Choosing moments to bound the energy of a C₇H₇ radical with one triangle in the Pariser–Parr–Pople model

The molecule is C₇H₇, with the SMILES [CH2]C1=C(C=C)C1=C. Its seven carbons, numbered in that order, have one π orbital each, and the seven bonds are 1–2–3–4–5, 6–7, 2–6 and 3–6. The Hamiltonian is H = −t Σ hᵢⱼ + U Σ nᵢ↑nᵢ↓ + Σ Vᵢⱼ(nᵢ − 1)(nⱼ − 1), where hᵢⱼ = Σσ (c†ᵢσ cⱼσ + h.c.) hops along a bond. Here t = 2.4 eV and U = 11.26 eV. The geometry is idealized as flat, with bonds of 1.4 Å, regular rings, radial bonds from the rings and 120° angles in the chains; 6–3–4–5 is trans. The last sum has each pair of atoms once. At r Å apart, Vᵢⱼ is Ohno's form U/√(1 + (Ur/14.4)²) rounded to 0.01 eV, which at the shortest distances gives 7.59 eV at 1.40 Å, 5.25 eV at 2.425 Å and 4.81 eV at 2.705 Å.

E₀ is the lowest energy of this finite lattice model with seven π electrons. Which of 10 families of constraints raise a lower bound on it most cheaply?

Bounds are rounded outwards (lower ones down, upper ones up). Unless stated otherwise, gaps and percentages come from the printed numbers.

The Hückel levels are −5.852, −2.733, −1.483, 0, 1.969, 3.883 and 4.216 eV, so seven free electrons leave an open shell, with one in the orbital at 0 eV, at a total of −20.14 eV. With the interaction, the best determinant found gives E₀ ≤ −13.184 eV, and a Lanczos vector of spin 1/2 over 1225 determinants gives E₀ ≤ −14.141 eV. Their difference, 0.957 eV, serves as the correlation energy.

A ground state chosen with total Sᶻ = ½ makes the matrix ⟨A†B⟩ positive semidefinite for A, B in any list of operators, and has ⟨A†(Σnᵢ − 7)⟩ = ⟨A†(Sᶻ − ½)⟩ = 0, so the least ⟨H⟩ under these conditions is a lower bound. The first list has 1, cᵢσ, nᵢ, nᵢ↑nᵢ↓, cᵢ↑cᵢ↓, the spins Sᵢ and their adjoints. There are 294 unknown moments, and the bound is −20.001 eV. No state has the optimal moments found. They make atom 2 empty, single and double with probabilities p₀ = 0.000, p₁ = 1.000 and p₂ = 0.000, for which Cauchy–Schwarz limits √(⟨h₁₂⟩² + ⟨h₂₃⟩² + ⟨h₂₆⟩²) to √(8p₁)(√p₀ + √p₂) = 0.00, yet they have √(1.595² + 0.897² + 0.660²) = 1.95.

At atom 2 the equations of motion are
  [c₂↑, H] = −2.4c₁↑ − 2.4c₃↑ − 2.4c₆↑ + 11.26n₂↓c₂↑ + φc₂↑,
  [n₂↓c₂↑, H] = 11.26n₂↓c₂↑ + φn₂↓c₂↑ − 2.4(n₂↓c₁↑ − S⁻₂c₁↓ + c†₁↓c₂↑c₂↓) − 2.4(n₂↓c₃↑ − S⁻₂c₃↓ + c†₃↓c₂↑c₂↓) − 2.4(n₂↓c₆↑ − S⁻₂c₆↓ + c†₆↓c₂↑c₂↓),
where φ = 7.59(n₁ − 1) + 7.59(n₃ − 1) + 7.59(n₆ − 1) + 4.81(n₄ − 1) + … is the potential of the other atoms.
They suggest some of these 10 candidates, each taken together with adjoints, spin-rotated images and i ↔ j:
- Hubbard operators: nᵢ↓cᵢ↑ on the 7 atoms
- bond hops: c†ᵢσ cⱼσ′ on the 7 bonds
- bond pairs: cᵢσ cⱼσ′ on the 7 bonds
- spin-dressed electrons: Sᶻᵢcⱼ↑ + S⁻ᵢcⱼ↓ on the 7 bonds
- charge-dressed electrons: nᵢcⱼ↑ on the 7 bonds
- pair-dressed holes: c†ⱼ↓cᵢ↑cᵢ↓ on the 7 bonds
- assisted hops: Σσ (nᵢ,−σ − ½)c†ᵢσ cⱼσ on the 7 bonds
- distant charge dressings: nᵢcₖ↑ on the 7 pairs i, k two bonds apart
- two-site density matrices: ρ ⪰ 0 on the 7 bonds
- stationarity conditions: ⟨[H, A†B]⟩ = 0, true of any eigenstate, for A and B of the form cᵢ↑ or nᵢ↓cᵢ↑

Each round tries every candidate left. The table gives the share of the remaining gap that it closes, and in brackets the moments that it adds. Of those that close at least 2% and a third of the round's largest share, the best per added moment is kept. A row ends when its family is kept. We stop after six rounds. Figures for sets whose bounds aren't printed use unrounded values.

candidate | round 1 | round 2 | round 3 | round 4 | round 5 | round 6
Hubbard operators | 62% (126) | 49% (84)
bond hops | 90% (502) | 84% (474) | 71% (474)
bond pairs | 53% (224) | 27% (196) | 1% (196) | 9% (130)
spin-dressed electrons | <0.1% (354) | 29% (312) | 26% (446) | 23% (368) | 26% (368)
charge-dressed electrons | 47% (328) | 23% (286) | 51% (414) | 14% (360) | 15% (360) | 36% (564)
pair-dressed holes | 38% (296) | 17% (268) | 9% (408) | 8% (362) | 5% (334) | 20% (552)
assisted hops | 41% (441) | 23% (399) | 5% (392) | 18% (616) | 14% (616) | 13% (576)
distant charge dressings | 11% (334) | 8% (334) | 29% (432) | 3% (372) | 4% (372) | 10% (665)
two-site density matrices | 38% (42)
stationarity conditions | 0% (168) | 0% (168) | 0% (168) | 1% (154) | 1% (154) | 0.4% (154)

round | added | moments | largest block | seconds for the kept set | E₀ ≥ | gap/correlation energy
1 | two-site density matrices | 336 | 20 | 0.4 | −17.746 | 377%
2 | Hubbard operators | 420 | 20 | 0.5 | −15.975 | 192%
3 | bond hops | 894 | 48 | 1.6 | −14.665 | 55%
4 | bond pairs | 1024 | 48 | 1.7 | −14.620 | 50%
5 | spin-dressed electrons | 1392 | 48 | 3.0 | −14.495 | 37%
6 | charge-dressed electrons | 1956 | 48 | 7.3 | −14.369 | 24%

The spin-dressed electrons work together with the two-site density matrices: they raise the bound by 0.001 eV in round 1, but by 1.048 eV in round 2. Once the bond hops are in, the gain from charge-dressed electrons falls from 0.932 eV to 0.071 eV. Leaving one family out of the final set multiplies its gap by 1.04 (two-site density matrices), 1.36 (Hubbard operators), 2.2 (bond hops), 1.09 (bond pairs), 1.78 (spin-dressed electrons) and 1.55 (charge-dressed electrons).

Here are some uncertified moments of the optima found, beside the trial state's. Some spin correlations are left out.

moment | round 1 | round 2 | round 6 | trial state
⟨n₁⟩ | 1.046 | 1.051 | 1.051 | 1.048
⟨n₂⟩ | 0.954 | 0.970 | 0.981 | 0.978
⟨n₃⟩ | 0.972 | 0.932 | 0.936 | 0.948
⟨n₄⟩ | 1.030 | 1.018 | 1.019 | 1.015
⟨n₅⟩ | 0.993 | 0.976 | 0.980 | 0.984
⟨n₁↑n₁↓⟩ | 0.115 | 0.167 | 0.166 | 0.171
⟨n₂↑n₂↓⟩ | 0.077 | 0.180 | 0.186 | 0.186
⟨n₃↑n₃↓⟩ | 0.050 | 0.147 | 0.148 | 0.151
⟨n₄↑n₄↓⟩ | 0.121 | 0.195 | 0.194 | 0.194
⟨n₅↑n₅↓⟩ | 0.096 | 0.129 | 0.128 | 0.134
⟨h₁₂⟩ | 1.418 | 1.461 | 1.497 | 1.538
⟨h₂₃⟩ | 0.900 | 0.928 | 0.859 | 0.843
⟨h₂₆⟩ | 0.928 | 0.727 | 0.642 | 0.585
⟨h₃₄⟩ | 1.244 | 1.048 | 0.999 | 0.958
⟨h₃₆⟩ | 0.908 | 0.896 | 0.856 | 0.836
⟨S₁·S₂⟩ | – | – | −0.351 | −0.359
⟨S₂·S₃⟩ | – | – | −0.115 | −0.113
⟨S₂·S₆⟩ | – | – | −0.046 | −0.038
⟨S₃·S₄⟩ | – | – | −0.168 | −0.155

The mean occupations per one-electron orbital, each rounded on its own, are:

level | round 1 | round 2 | round 6 | trial state
−5.852 | 1.977 | 1.993 | 1.976 | 1.970
−2.733 | 1.977 | 1.947 | 1.925 | 1.920
−1.483 | 1.945 | 1.905 | 1.867 | 1.884
0.000 | 1.012 | 0.999 | 0.988 | 0.994
1.969 | 0.070 | 0.104 | 0.136 | 0.111
3.883 | 0.007 | 0.033 | 0.064 | 0.071
4.216 | 0.010 | 0.019 | 0.043 | 0.050

With the multipliers checked in interval arithmetic, the families kept give −14.369 ≤ E₀ ≤ −14.141 eV. For the plain Hubbard model on the same graph, in units of t, here is the bracket with the first list and Hubbard operators, and the share of it that one more family closes.

model | Hubbard, U = 1t | Hubbard, U = 2t | Hubbard, U = 4t
E₀ ≤ | −6.827 | −5.553 | −3.793
E₀ ≥ | −6.926 | −5.851 | −4.384
bond hops | 11% | 24% | 26%
bond pairs | 0% | 0% | 0%
spin-dressed electrons | 64% | 66% | 68%
charge-dressed electrons | 39% | 29% | 22%
pair-dressed holes | 35% | 24% | 13%
assisted hops | 0% | 0% | 0.1%
distant charge dressings | 16% | 9% | 3%
two-site density matrices | 1% | 2% | 3%
stationarity conditions | 0.4% | 0.4% | 1%